Weighted clusters for a compass-type model on the rhombohedral lattice, K = (1, 1)

Spins 1/2 with Pauli matrices σ = (X, Y, Z) sit on the infinite rhombohedral lattice (triangular layers in ABC stacking). Its 3D cell has one site (A), and A(1,−1,0) is A shifted by (1,−1,0) cells. Each cell's six bonds form two classes of equivalent bonds:
class 1, K₁ = 1: x-bond A–A(1,−1,0); y-bond A–A(1,0,1); z-bond A–A(0,1,1) (in a layer, making sheets)
class 2, K₂ = 1: x-bond A–A(0,0,1); y-bond A–A(0,1,0); z-bond A–A(1,0,0) (between layers, making a connected net)
At these couplings classes 1 and 2 are also equivalent to each other, but only symmetries that keep each class are used.
H = Σ K σᵞᵢσᵞⱼ counts each bond once. Here γ is the bond's own axis. Bound the ground-state energy per site, e.

Bounds are rounded outwards (lower ones down, upper ones up), and a tiny safety margin can shift even round values. Gaps and percentages come from the printed numbers.

Let k₁, k₂ be the means of ⟨σᵞσᵞ⟩ over each class. Then e = 3k₁ + 3k₂. A symmetry that permutes the bonds' axes permutes X, Y and Z with them, by a rotation that includes time reversal if the permutation is odd. A site's half of its bonds splits by axis into anticommuting sums, with norms (2, 2, 2) at A. Their squares add, so e ≥ −√(2² + 2² + 2²) ≥ −3.4642.

Any state bounds e from above. These repeat a unit along the given cell vectors, perhaps with commuting or disjoint gates on top, so that interval arithmetic can evaluate them on the infinite lattice.
optimized unit | repeated by | e ≤
two unentangled spins | (1,0,0) (1,−1,1) (0,1,1) | −2 + 10⁻⁶
two spins with 12 commuting gates exp(−iθSᶻSᶻ), one a bond, in local axes | (1,0,0) (1,−1,1) (0,1,1) | −2.2394
one 14-site cluster | (2,−1,−1) (1,0,2) (0,3,1) | −2.1240
one 14-site cluster joined by three 4-site and one 2-site gate | (2,−1,−1) (1,0,2) (0,3,1) | −2.1798

For Anderson's cluster bound, spread one cell's total couplings, 3 for k₁ and 3 for k₂, over the matching terms in a cluster, to make an operator W. Averaged over its symmetry copies, ⟨W⟩ = e in the ground state, so e ≥ λ for its lowest eigenvalue λ. The weights can be tuned, and other terms added with weights that cancel over equivalent places, since neither changes that average. These are six of 47 clusters tried with tuned weights, each the best trade-off of bound and simplicity in its size range, except III, picked as a weaker contrast:
I, a class-2 bond with three of its 18 neighbours: A, A(0,0,1), A(−1,0,0), A(0,−1,0), A(0,1,1)
II, a triangle with four of its 22 neighbours: A, A(−1,0,0), A(0,0,1), A(0,−1,0), A(−1,1,1), A(−1,1,0), A(0,1,1)
III, a tetrahedron with three of its 24 neighbours and one further site: A, A(−1,0,0), A(0,−1,0), A(0,0,1), A(−1,−1,0), A(−1,0,1), A(0,−1,1), A(−1,−1,1)
IV, a class-1 triangle with six of its 22 neighbours: A, A(1,−1,0), A(0,−1,−1), A(1,0,0), A(0,0,−1), A(1,−1,−1), A(1,0,1), A(−1,0,−1), A(1,−2,−1)
V, a tetrahedron with six of its 24 neighbours and one further site: A, A(−1,0,0), A(0,−1,0), A(0,0,1), A(−1,−1,0), A(−1,0,1), A(0,−1,1), A(−1,−1,1), A(1,−1,1), A(−1,1,1), A(−1,−1,−1)
VI, A with its twelve neighbours: A, A(1,−1,0), A(−1,1,0), A(1,0,1), A(−1,0,−1), A(0,1,1), A(0,−1,−1), A(1,0,0), A(−1,0,0), A(0,1,0), A(0,−1,0), A(0,0,1), A(0,0,−1)

The table has certified lower bounds on e, with the number of free weights in brackets. The gap is from a row's best bound to the best trial state's energy, relative to that energy's magnitude, 2.2394.
cluster | sites | bonds by class | equal weights | tuned weights | added pair terms | added four-site terms | gap | seconds
I | 5 | 4+4 | −3.1848 | −3.1316 (6) | −3.1309 (21) | −3.0433 (52) | 36% | 0.2
II | 7 | 8+7 | −3.0441 | −2.9191 (7) | −2.9169 (23) | −2.8655 (166) | 28% | 3
III | 8 | 6+12 | −3.0001 | −3.0001 (1) | −3.0001 (2) | −3.0001 (5) | 34% | 0.3
IV | 9 | 12+9 | −2.7899 | −2.7764 (3) | −2.7764 (8) | −2.7662 (46) | 24% | 2
V | 11 | 12+15 | −2.7650 | −2.6888 (5) | −2.6841 (16) | not run | 20% | 3
VI | 13 | 18+18 | −2.7626 | −2.6045 (3) | −2.5726 (8) | not run | 15% | 22
On VI, tuned weights close 30% of the gap from −2.7626 and added pair terms 6.1%. The 7 sites of II beat the 8 of III by 0.1346.

Number the sites of VI from 1 to 13. Each row's terms share its weight evenly.
for | terms | equal weight | mean in a ground state of that W | tuned weight
k₁ | 1–2, 1–3, 1–4, 1–5, 1–6, 1–7 | 1 | −0.337 | 1.8
k₁ | 2–4, 2–7, 3–5, 3–6, 4–6, 5–7 | 1 | −0.522 | 0.6
k₁ | 8–10, 8–13, 9–11, 9–12, 10–13, 11–12 | 1 | −0.522 | 0.6
k₂ | 1–8, 1–9, 1–10, 1–11, 1–12, 1–13 | 1 | −0.337 | 1.8
k₂ | 2–8, 2–11, 3–9, 3–10, 4–8, 4–12, 5–9, 5–13, 6–10, 6–12, 7–11, 7–13 | 2 | −0.522 | 1.2
Equal weights let k₂ be −0.522 on 2–8 but −0.337 on the equivalent 1–8. Tuning gives these two terms the weights 0.10 and 0.30, and both means become −0.434 in a mixture of the tuned W's lowest states. With these rounded weights, interval Cholesky factorization proves W ≥ −2.6051, so e ≥ −2.6051. The table's −2.6045 comes from a separate certificate, with the weights tuned to seven decimals.

That optimum still tells apart operators that the lattice makes equivalent. Added terms equalize the set below, the best of up to four tried, using one of the five further free weights.
added terms | mean beforehand | weight
X₃X₁₂, X₃X₁₃, X₂X₁₂, X₂X₁₃, Y₅Y₁₀, Y₅Y₁₁, Y₄Y₁₀, Y₄Y₁₁, Z₆Z₈, Z₇Z₈, Z₆Z₉, Z₇Z₉ | 0.483 | 0.8
X₅X₁₁, X₆X₈, X₇X₉, X₄X₁₀, Y₃Y₁₂, Y₇Y₈, Y₆Y₉, Y₂Y₁₃, Z₃Z₁₃, Z₅Z₁₀, Z₄Z₁₁, Z₂Z₁₂ | 0.416 | −0.8
The five earlier weights are now 2.4, 0.3, 0.3, 2.4, 0.6. With this rounding, W ≥ −2.5728, so e ≥ −2.5728, a gain of 0.0323. The table's −2.5726 comes from a separate certificate, with all eight free weights tuned to seven decimals.

The best lower bound is the table's entry for VI with added pair terms, whose certificate isn't printed. So −2.5726 ≤ e ≤ −2.2394, which is 0.2394 to 0.5726 below the unentangled state's −2. Diagonalizing 15 sites with periods (2,1,1) (2,−2,1) (1,−2,−2) gives an uncertified −1.5252, which the upper bound rules out for the infinite lattice.
uncertified mean | optimum of cluster VI | best trial state | difference × coefficient in e
k₁ | −0.4288 | −0.3732 | 0.1668
k₂ | −0.4287 | −0.3732 | 0.1665
The last column adds up to 0.3333, which differs from cluster VI's gap of 0.3332 owing to rounding.

Retuning cluster V, without added terms, at other values of K₂ gives these bounds, beside its uncertified means:
K₂ | e ≥ | k₁ | k₂
0.25 | −1.7479 | −0.49 | −0.35
0.5 | −2.0373 | −0.47 | −0.41
0.75 | −2.3555 | −0.46 | −0.44
1.25 | −3.0317 | −0.43 | −0.46
1.5 | −3.3801 | −0.43 | −0.47
2 | −4.0884 | −0.41 | −0.48
Used as a trial state at another K₂, the original ground state has energy e + (3k₂)(K₂ − 1), which can't be below that row's bound. Since e ≤ −2.2394, K₂ = 2 gives k₂ ≥ (−4.0884 + 2.2394)/3 ≥ −0.617 and K₂ = 0.25 gives k₂ ≤ (−1.7479 + 2.2394)/(−2.25) ≤ −0.218.